Barta's bound for the XY model on a pentagonal prism with all its sides capped

For 15 spins 1/2, H = Σ (−SᵢˣSⱼˣ − SᵢʸSⱼʸ) over 35 bonds: the path 1–2–…–5, the path 6–7–…–10, 1–5, 1–6, 1–11, 1–15, 2–7, 2–11, 2–12, 3–8, 3–12, 3–13, 4–9, 4–13, 4–14, 5–10, 5–14, 5–15, 6–10, 6–11, 6–15, 7–11, 7–12, 8–12, 8–13, 9–13, 9–14, 10–14, 10–15. Bound the lowest energy E with total Sᶻ = 1/2, and the step from E to the lowest energy with Sᶻ = 3/2.

Bounds are rounded outwards (lower ones down, upper ones up) unless marked “about”, and the stars' minima are rounded down. Errors and the step's range come from the printed bounds.

Every exchange element is −1/2, though the graph has odd loops, so E ≥ min Hψ/ψ for any ψ > 0 on the 6435 configurations with 7 spins down. If a counts antiparallel bonds, ψ = 1 has Hψ/ψ = −0.5a. As a is at most 24 and averages 35×2×7×8/(15×14) = 56/3, −12 ≤ E ≤ −9.333.

Take ψ = tᵃ with t = 1.09. Exchanging an antiparallel bond's spins adds −½t^(the change in a) to the diagonal energy. The worst configuration at each a:
a | configurations | down spins of the worst | Hψ/ψ
24 | 60 | {2,4,5,6,8,9,11} | −½(2 + 10t⁻¹ + 4t⁻² + 2t⁻³ + 6t⁻⁴) ≥ −10.168
23 | 270 | {4,5,6,8,9,11,12} | −½(2t + 3 + 9t⁻¹ + 5t⁻² + 3t⁻³ + t⁻⁴) ≥ −10.336
22 | 510 | {3,4,5,6,8,10,11} | −½(t² + 2t + 5 + 11t⁻¹ + 2t⁻² + t⁻³) ≥ −10.458
21 | 710 | {1,3…8} | −½(4t² + 2t + 3 + 12t⁻¹) ≥ −10.471
20 | 990 | {1,4,5,7,8,9,11} | −½(4t² + 6t + 4 + 6t⁻¹) ≥ −10.399
19 | 1120 | {3…7,11,13} | −½(t⁴ + 2t³ + t² + 6t + 6 + 2t⁻¹ + t⁻²) ≥ −10.204
18 | 900 | {1,3,4,5,11,12,14} | −½(2t⁴ + 4t³ + 2t² + 6t + 2t⁻² + 2t⁻³) ≥ −10.074
17 | 640 | {1,3,4,5,6,11,13} | −½(t⁴ + 5t³ + 5t² + 3t + 1 + 2t⁻¹) ≥ −9.967
16 | 510 | {2,4,5,7,11,12,14} | −½(2t⁴ + 6t³ + 4t² + 2t + 2) ≥ −9.763
15 | 350 | {1…5,11,13} | −½(5t⁴ + 8t³ + 2t) ≥ −9.800
14 | 130 | {2,3,4,7,11,12,14} | −½(t⁶ + t⁴ + 5t³ + 4t² + 3t) ≥ −8.794
13 | 110 | {2,3,4,6,7,11,12} | −½(3t⁴ + 4t³ + 3t² + t + 1 + t⁻¹) ≥ −7.994
12 | 90 | {1,2,6,7,11,12,14} | −½(2t⁶ + 2t⁴ + 4t³ + 2t + 2t⁻¹) ≥ −7.687
11 | 20 | {1,2,5,6,7,11,12} | −½(2t⁶ + t⁴ + 3t³ + t² + 2t + 1 + t⁻³) ≥ −6.896
9 | 20 | {1,2,3,6,7,11,12} | −½(2t⁶ + 2t⁴ + 4t³ + 1) ≥ −6.179
8 | 5 | {2,3,7,8,11,12,13} | −½(4t⁶ + 4t³) ≥ −5.945
So E ≥ −10.471. Raising t worsens the row a = 21, and lowering it a = 22. Numerically, those values of a hold 18% and 16% of the true state's weight.

For comparison, a star of d bonds with Sᶻ = m has its lowest level at −Δ/4 − ½√((d+1)²/4 + (Δ² − 1)m²) if |m| ≤ (d − 1)/2, where Δ = 0 is the zz coupling. Its polarized states, at Δd/4, lie higher. H is half the sum of the stars of 4 and 5 bonds around every site, with the minima −½√(2.5² − 1×0.5²) and −6/4, so E ≥ ½(−5×1.225 − 10×1.5) = −10.5625.

The eigenvector certifies −9.80592 ≤ E ≤ −9.80591. Barta's and Rayleigh's bounds, each optimized, with parameters counted after symmetry and errors relative to that upper end:
  tᵃ (1 parameter): −10.471 (6.8%) and −9.739 (0.68%)
  a factor per bond and site (4 parameters): −10.363 (5.7%) and −9.753 (0.54%)
  + pairs at distance 2 (8 parameters, 0.1 s): −9.974 (1.7%) and −9.8044 (0.015%)
  + all pairs (9 parameters, 0.1 s): −9.913 (1.1%) and −9.80533 (0.0059%)
Rayleigh's best t is about 1.138, and at its unrounded value Barta's bound is about −11.2.

With 6 spins down, such functions give [−9.571, −9.44608]. So by them alone the step lies between −9.571 + 9.80533 = 0.23433 and −9.44608 + 9.913 = 0.46692. That sector's eigenvector certifies [−9.44683, −9.44682], and the two eigenvectors narrow the difference to [0.35908, 0.3591].